Extinction rate of a population with infection and coalescence

Each site of an infinite chain is empty (0) or holds a particle (1). Strings of adjacent sites change as follows:
1 → 0 at rate 1
10 → 11 and 01 → 11 at rate 0.25 each
11 → 10 and 11 → 01 at rate 0.5 each
Bound the gap α above the empty state: the supremum of the rates at which the mean particle number decays exponentially from every finite start.

Bounds are rounded outwards (lower ones down, upper ones up). Percentages come from the printed bounds.

Let [w] count the occurrences of a pattern w, with * for any site, and let a prime denote the expected rate of change. Empty sites can be eliminated, as in [10] = [1] − [11]. Then
[1]′ = −0.5[1] − 1.5[11]
[11]′ = 0.5[1] − 3.5[11] + 0.5[1*1] − 1.5[111]
[111]′ = 0.5[11] + 0.5[1*1] − 6[111] + 0.25[1*11] + 0.25[11*1] − 1.5[1111]

Lower bounds. These equations need not close. It is enough to find a combination F, at least a multiple of the particle number, with F′ ≤ −γF in every finite configuration; then α ≥ γ.
- F = [1] has F′ = −0.5[1] − 1.5[11]. On the configurations 1, 11, 101, 111, 1001, 1011, 1101, 1111, −F′/F is 0.50, 1.25, 0.50, 1.50, 0.50, 1.00, 1.00, 1.63. In general −F′ − 0.5F = 1.5[11] ≥ 0, so α ≥ 0.5.
- F = 8[1] − 3[11] = 5[1] + 3[01] has F′ = −5.5[1] − 1.5[11] − 1.5[1*1] + 4.5[111]. On the configurations 1, 11, 101, 111, 1001, 1011, 1101, 1111, −F′/F is 0.69, 0.96, 0.78, 0.92, 0.69, 0.93, 0.93, 0.89. In general −F′ − 0.68F = 0.06[1] + 0.54[11] + 3[011] + 1.5[101] ≥ 0, so α ≥ 0.68.
- F = 4[1] − 2[11] + [111] = 3[1] + [010] has F′ = −3[1] + 1.5[11] − 0.5[1*1] − 3[111] + 0.25[1*11] + 0.25[11*1] − 1.5[1111]. On the configurations 1, 11, 101, 111, 1001, 1011, 1101, 1111, −F′/F is 0.75, 0.75, 0.81, 1.06, 0.75, 0.78, 0.78, 1.29. In general −F′ − 0.75F = 2.75[111] + 0.25[0101] + 0.25[1010] + [1111] ≥ 0, so α ≥ 0.75.

Upper bounds. Ending the process once its particles span more than 3 sites only speeds the decay. The shapes 1, 11, 101, 111 then have the generator G = [[−1.5,0.5,0,0], [3,−3.5,0,0.5], [2,0,−3,0.5], [0,3,2,−5.5]]. The vector f = (16, 22, 19, 22) has −Gf = (13, 18, 14, 17) ≤ 0.819f, so α ≤ 0.819. Widths 2, 4, 6, 9, 12 with f optimized give 0.919, 0.783, 0.7708, 0.769676, 0.769650 (the last in 4 s).

An F with F′ ≥ −γF likewise gives α ≤ γ. Linear programs over the patterns up to each length, verified in integers, give:
length | α ≥ | α ≤ | seconds
1 | 0.500 | 2.00 | 0.2
2 | 0.697 | 1.00 | 0.2
3 | 0.7666 | 0.819 | 0.2
4 | 0.76935 | 0.782 | 0.2
5 | 0.769630 | 0.7730 | 0.3
6 | 0.769640 | 0.77058 | 0.6
8 | 0.769640 | 0.769730 | 9

So 0.769640 ≤ α ≤ 0.769650, a width of 0.0013% of the upper bound. Counts of single sites reach 65% of the upper bound.